Ising tree of six spins with a mode that reaches one spin

With Pauli matrices X, Y, Z, and no cut-off on the quanta, whose energy is the unit,
H = h + a†a + gV(a + a†), g = 1.5,
h = 0.5(X₁ + X₂ + X₃ + X₄ + X₅ + X₆) + 0.25(Z₁Z₂ + Z₂Z₃ + Z₃Z₄ + Z₃Z₆ + Z₄Z₅),
V = Z₄.
Enclose the lowest energy E.

Bounds are rounded outwards (lower ones down, upper ones up). Gaps come from the printed numbers.

h has the lowest level −3.159. With |A|² = A†A, dropping |a + gV|² leaves h − 2.25V² ≥ −5.409, where
V² = 1.
The bound ignores the commutators
C = [h, V] = −iY₄,
D = [V, C] = −2X₄,
C†C = 1.

Eigenstates have ⟨[H, Va]⟩ = ⟨(C − V)a − gV²⟩ = 0. Adding cg times this and its adjoint turns the square into |a + g(1 − c)V − gcC|², and leaves h − g²[(1 + c²)V² − c(1 − c)D + c²C†C]. Its lowest level, a lower bound on E for any c, is at least −5.292 at c = 0.03, −5.225 at 0.05, −5.093 at 0.1, −5.132 at 0.15 and −5.335 at 0.2 (near the best of eleven values tried, 20 ms in all). For c = 0.1 the operator is
h − 2.2725V² + 0.2025D − 0.0225C†C = −2.295 + 0.5(X₁ + X₂ + X₃ + X₅ + X₆) + 0.095X₄ + 0.25(Z₁Z₂ + Z₂Z₃ + Z₃Z₄ + Z₃Z₆ + Z₄Z₅).

The adiabatic bound works with the coordinate q = (a + a†)/2 instead. The zero-point energy of an oscillator of frequency κ gives a†a ≥ (1 − κ²)q² − (1 − κ)/2, and what is left can be minimized at each q. The lowest level of h + 3qV is concave in q, so it lies above its chords, and its slope is at most 3 in size. At q = 0, ±0.25, …, ±1.75 it is at least −3.159, −3.602, −4.296, −5.024, −5.762, −6.505, −7.25, −7.996. With κ = 0.1 the worst piece is −2.774 − 2.984q + 0.99q² − 0.45, at q ≈ 1.507, so E ≥ −5.473. A finer and wider grid gives −5.472 at κ = 0.1, and a coherent state at q = 1.5 gives E ≤ −4.999.

Ritz gives −3.990 with 1 quantum, −4.435 with 2, −4.861 with 4 and −5.0048 with 8. From below, E ≥ x if every 64×64 pivot Fₙ = h + n − x − (n + 1)g²VFₙ₊₁⁻¹V is positive, where a completed square shows Fₙ ≥ n/2 for large n. With that and Ritz at 26 quanta, E is in [−5.0073003, −5.0073002] (0.1 s). Relative to the shift from h's level (≈ 1.85) the gaps are 22% (square), 4.6% (commutator) and 25% (adiabatic).

uncertified means | h | D
lowest level at c = 0 | −3.16 | 1.87
at c = 0.1 | −3.13 | 1.64
Ritz state, with ⟨a†a⟩ ≈ 2.2 | −2.79 | 0.26

As g varies, with the lower bounds on the left:
g | square | commutator (c) | adiabatic (κ) | E | coherent state
0.375 | −3.300 | −3.268 (0.25) | −3.327 (0.75) | [−3.237, −3.236] | −3.158
0.75 | −3.722 | −3.599 (0.25) | −3.774 (0.35) | [−3.508, −3.507] | −3.380
1.125 | −4.425 | −4.165 (0.2) | −4.486 (0.2) | [−4.077, −4.076] | −4.034
1.5 | −5.409 | −5.093 (0.1) | −5.472 (0.1) | [−5.008, −5.007] | −4.999
2.25 | −8.222 | −7.826 (0.05) | −8.286 (0.05) | [−7.799, −7.798] | −7.795
3 | −12.159 | −11.758 (0.03) | −12.228 (0.05) | [−11.730, −11.729] | −11.729